Temple and Schur bounds for Mn₆ as a centred wheel with 5 spokes

Sites 1…5 are Mn⁴⁺ (s = 3/2); site 6 is Mn³⁺ (s = 2). H = Σ J Sᵢ·Sⱼ over 10 bonds (model values, cm⁻¹):
J = 70 on 2–6, 5–6
J = 60 on 1–6, 3–6, 4–6
J = −10 on 1–2, 1–5, 2–3, 3–4, 4–5
Bound E(S), the lowest energy of total spin S, and find the ground state's spin.

Bounds are rounded outwards (lower ones down, upper ones up), and the squared elements w and the terms of Schur's sum are rounded up. Errors and differences come from the printed numbers.

With S(…) summing spins, H is H₀ = −10 S(1,4)·S₅ − 10 S₂·S₃ + 60 S(1…5)·S₆ plus V = −10 S₁·S₂ + 10 S₂·S₆ − 10 S₃·S₄ + 10 S₅·S₆. If S(1,4), S(1,4,5), S(2,3) and S(1…5) have spins a, b, c and d, H₀ has Kambe's levels ε = 5 a(a+1) − 5 b(b+1) − 5 c(c+1) − 30 d(d+1) + 30 S(S+1) − 123.75. Piece by piece,
  10 S₆·S(2,5) ≥ −10×2×(3 + 1) = −80
  −10 S₁·S₂ ≥ −10×(3/2)×(3/2) = −22.5
  −10 S₃·S₄ ≥ −10×(3/2)×(3/2) = −22.5
So V ≥ −80 − 22.5 − 22.5 = −125.

By Weyl, a sector's nth level is at least its nth ε − 125; ρ is this bound for n = 2. Its first Kambe state has ⟨H⟩ = η ≥ E, where each bond of V adds J × projection factors × the dot product of the groups it joins. V's squared elements w to other states follow from 6j symbols, and only nonzero ones are listed. Temple gives E ≥ η − Σw/(ρ − η) if η < ρ. The Schur complement gives E ≥ L if L < ρ and Σ w/(ε − 125 − L) ≤ η − L.

S = 11/2, 65 multiplets: (a, b, c, d) = (3, 9/2, 3, 15/2) at ε = −1087.5, (3, 9/2, 3, 13/2) at −637.5, (2, 7/2, 3, 13/2) at −622.5, (3, 9/2, 2, 13/2) at −607.5, …
  η = −1087.5 − 10×(1/3)×(1/2)×(27/2) + 10×(1/5)×(−17) − 10×(1/2)×(1/3)×(27/2) + 10×(1/5)×(−17) = −1200.5, and ρ = −762.5.
  To (3, 9/2, 3, 13/2) at −637.5: w = (3×10 − 2×10)²×44/525 < 8.381
  To (3, 9/2, 2, 13/2) at −607.5: w = 10²×44/35 < 125.72
  To (3, 7/2, 3, 13/2) at −592.5: w = 10²×176/105 < 167.62
  Temple: E ≥ −1200.5 − 301.721/438 ≥ −1201.189.
  Schur: L = −1201.134 works, as 8.381/438.634 + 125.72/468.634 + 167.62/483.634 ≤ 0.01911 + 0.26827 + 0.34659 = 0.63397 ≤ 0.634.

S = 9/2, 100 multiplets: (a, b, c, d) = (3, 9/2, 3, 13/2) at ε = −967.5, (2, 7/2, 3, 13/2) at −952.5, (3, 9/2, 2, 13/2) at −937.5, (3, 7/2, 3, 13/2) at −922.5, …
  η = −967.5 − 10×(1/3)×(1/2)×6 + 10×(12/65)×(−15) − 10×(1/2)×(1/3)×6 + 10×(41/195)×(−15) = −27215/26, between −1046.7308 and −1046.7307, and ρ = −1077.5.
  To (3, 9/2, 2, 13/2) at −937.5: w = (−13×10 − 12×10 + 13×10)²×15/2704 < 79.89
  To (3, 7/2, 3, 13/2) at −922.5: w = (−13×10 − 13×10 + 16×10)²×5/2704 < 18.5
  To (3, 9/2, 3, 11/2) at −577.5: w = (3×10 − 2×10)²×25/169 < 14.8
  To (3, 9/2, 2, 11/2) at −547.5: w = 10²×315/338 < 93.2
  To (3, 7/2, 3, 11/2) at −532.5: w = 10²×245/169 < 145
  Temple fails, as η ≥ ρ.
  Schur: L = −1077.501 works, as 79.89/15.001 + 18.5/30.001 + 14.8/375.001 + 93.2/405.001 + 145/420.001 ≤ 5.3257 + 0.6167 + 0.0395 + 0.2302 + 0.3453 = 6.5574 ≤ 30.7702. Only L < ρ stops L from rising, although V doesn't couple the first state to the second.

Diagonalization certifies −1201.06684 ≤ E(11/2) ≤ −1201.06683. Errors from that upper end, relative to η − E ≈ −1200.5 + 1201.06683 = 0.56683, with Schur and Ritz keeping the lowest Kambe states exactly:
  Weyl: ≥ −1212.5 (2017%)
  Temple: ≥ −1201.189 (22%)
  1 state: ≥ −1201.134 (12%), ≤ −1200.5 (100%)
  2 states: ≥ −1201.128 (11%), ≤ −1200.516 (97.2%)
  3 states: ≥ −1201.129 (11%), ≤ −1200.516 (97.2%)
  5 states: ≥ −1201.06694 (0.019%), ≤ −1201.0658 (0.18%)
Schur's bound holds at every size, but need not rise with it.
Second-order perturbation theory, −1200.5 − 8.381/450 − 125.72/480 − 167.62/495 ≈ −1201.119, is too low by 9.2% of η − E.

For other spins Weyl gives E(7/2) ≥ −972.5 from (3, 9/2, 3, 11/2), E(5/2) ≥ −852.5 from (3, 9/2, 3, 9/2), E(13/2) ≥ −822.5 from (3, 9/2, 3, 15/2), and no less for the rest. So S = 11/2 is lowest, by between −1077.501 + 1201.06683 = 123.56583 and −1046.7307 + 1201.06684 = 154.33614 cm⁻¹.